Bounds on Li₂H₂⁶⁺ (R × 5R/4 rectangle, R = 1.25 bohr) carried over from other molecules

Two electrons move in the continuum around fixed nuclei: Li(1), Li(2), H(1) and H(2) go round a rectangle, whose side Li(1)–Li(2) is R and whose side Li(2)–H(1) is 5R/4, where R = 1.25. In atomic units Ĥ = h₁ + h₂ + 1/r₁₂, with h = −∇²/2 − 3/r_Li(1) − 3/r_Li(2) − 1/r_H(1) − 1/r_H(2). Energies omit the nuclear repulsion, 1/1.25 + 9/1.25 + 2·3/1.5625 + 2·3/2.001 ≈ 14.839. The point group is C2v, with Li(1) at (0, −0.63, −0.39), Li(2) at (0, 0.63, −0.39), H(1) at (0, 0.63, 1.17) and H(2) at (0, −0.63, 1.17). How well do certified results for other charges and sizes bound the energy E of its lowest singlet and triplet, with no new integral?

Bounds are rounded outwards (lower ones down, upper ones up), with L/κ and its weighted sum rounded down and the cost of missing charge up. Percentages come from the printed numbers.

Let another molecule have the certified lower bound L, and fit on some of these centres when enlarged κ times. Scaling gives κT − ΣZ/r + 1/r₁₂ ≥ L/κ with its charges Z, where T is the kinetic energy. Averaging over equivalent placings shares those charges out. From a library of solved molecules of comparable charge and size, a linear program picks some, with weights w that use no more repulsion than Ĥ has (Σw ≤ 1), and leave a share t = 1 − Σwκ ≥ 0 of T. If charges totalling z are missing once w is rounded down, they and tT are bounded like a hydrogenic atom, which costs z²/t for singlets and 5z²/(8t) for triplets. Then E is at least Σ wL/κ less that cost. Each row names a molecule, its charges and the centres that it is put on, and κ is the first two centres' distance here over that in the molecule (rounded up if irrational). The linear program is run with molecules of up to two, three and then four centres, and a run is left out if it closes under a tenth of the remaining gap to the direct upper bound below.

singlets of diatomics | L | κ | Z at Li(1) | Z at H(1) | L/κ | w
Li₂⁴⁺ (3, 3) on Li(1), H(1) | −10.670 | 2.000976/3 ≈ 0.667 | 1.5 | 1.5 | −15.998 | 0.251
B₂⁸⁺ (5, 5) on Li(1), Li(2) | −34.558 | 1.25/1 = 1.25 | 5 | 0 | −27.647 | 0.4
C₂¹⁰⁺ (6, 6) on Li(1), H(1) | −44.857 | 2.000976/1.25 ≈ 1.60079 | 3 | 3 | −28.022 | 0.207
weighted sum |  | 0.99878053 | 2.9975 | 0.9975 | −20.8749 | 0.858

With z = 2·0.0025 + 2·0.0025 and t = 0.00121947, E ≥ −20.8749 − 0.0821 = −20.9570.

singlets of up to four centres | L | κ | Z at Li(1) | Z at H(1) | L/κ | w
Be₂⁶⁺ (4, 4) on Li(1), Li(2) | −20.757 | 1.25/1.5 = 5/6 | 4 | 0 | −24.909 | 0.125
B₂⁸⁺ (5, 5) on Li(1), Li(2) | −34.558 | 1.25/1 = 1.25 | 5 | 0 | −27.647 | 0.25
He₂H₂⁴⁺ (2, 2, 1, 1) on Li(1), Li(2), H(1), H(2) | −8.334 | 1.25/1.5 = 5/6 | 2 | 1 | −10.001 | 0.25
He₄⁶⁺ (2, 2, 2, 2) on Li(1), Li(2), H(1), H(2) | −12.510 | 1.25/1.25 = 1 | 2 | 2 | −12.510 | 0.375
weighted sum |  | 1 | 3 | 1 | −17.2169 | 1

No charge is missing, so E ≥ −17.2169. From above, the library's best singlet trial function for this shape, that of He₂H₂⁴⁺ (2, 2, 1, 1) on Li(1), Li(2), H(1), H(2), with κ = 5/6, has T ≤ 3.383, 1/r₁₂ ≤ 0.841 and Σ1/r ≥ 2.614 at Li(1)/Li(2) and 1.050 at H(1)/H(2), so E ≤ 3.383/(5/6)² + (0.841 − 6·2.614 − 2·1.050)/(5/6) ≤ −15.460.

triplets of diatomics | L | κ | Z at Li(1) | Z at H(1) | L/κ | w
LiHe³⁺ (3, 2) on Li(1), H(1) | −7.841 | 2.000976/3 ≈ 0.667 | 1.5 | 1 | −11.756 | 0.235
Li₂⁴⁺ (3, 3) on Li(1), H(1) | −10.670 | 2.000976/3 ≈ 0.667 | 1.5 | 1.5 | −15.998 | 0.266
B₂⁸⁺ (5, 5) on Li(1), Li(2) | −34.001 | 1.25/1 = 1.25 | 5 | 0 | −27.201 | 0.376
C₂¹⁰⁺ (6, 6) on Li(1), H(1) | −44.837 | 2.000976/1.25 ≈ 1.60079 | 3 | 3 | −28.010 | 0.121
weighted sum |  | 0.99786259 | 2.9945 | 0.997 | −20.6350 | 0.998

With z = 2·0.0055 + 2·0.003 and t = 0.00213741, E ≥ −20.6350 − 0.0846 = −20.7196.

triplets of up to four centres | L | κ | Z at Li(1) | Z at H(1) | L/κ | w
Be₂⁶⁺ (4, 4) on Li(1), Li(2) | −20.686 | 1.25/1.5 = 5/6 | 4 | 0 | −24.824 | 0.125
B₂⁸⁺ (5, 5) on Li(1), Li(2) | −34.001 | 1.25/1 = 1.25 | 5 | 0 | −27.201 | 0.25
He₂H₂⁴⁺ (2, 2, 1, 1) on Li(1), Li(2), H(1), H(2) | −7.763 | 1.25/1.5 = 5/6 | 2 | 1 | −9.316 | 0.25
He₄⁶⁺ (2, 2, 2, 2) on Li(1), Li(2), H(1), H(2) | −11.920 | 1.25/1.25 = 1 | 2 | 2 | −11.920 | 0.375
weighted sum |  | 1 | 3 | 1 | −16.7023 | 1

No charge is missing, so E ≥ −16.7023. From above, the library's best triplet trial function for this shape, that of He₂H₂⁴⁺ (2, 2, 1, 1) on Li(1), Li(2), H(1), H(2), with κ = 5/6, has T ≤ 4.516, 1/r₁₂ ≤ 0.617 and Σ1/r ≥ 2.719 at Li(1)/Li(2) and 1.008 at H(1)/H(2), so E ≤ 4.516/(5/6)² + (0.617 − 6·2.719 − 2·1.008)/(5/6) ≤ −14.752.

Solving this system directly shows the losses. In brackets is each bound's distance from the direct upper bound, relative to the ionization energy (the ion's ground energy, from a separate trial function, less this level's upper bound: −8.547 + 15.845 = 7.298 for ¹A₁, −8.547 + 15.163 = 6.616 for ³B₂):

spin | direct enclosure | direct, without electron repulsion | carried lower bounds | carried upper bound
singlet | [−15.8459291, −15.8459036] | −17.100 (17%) | −20.9570 (70%), −17.2169 (19%) | −15.460 (5.3%)
triplet | [−15.16340711, −15.16339882] | −15.984 (12%) | −20.7196 (84%), −16.7023 (23%) | −14.752 (6.2%)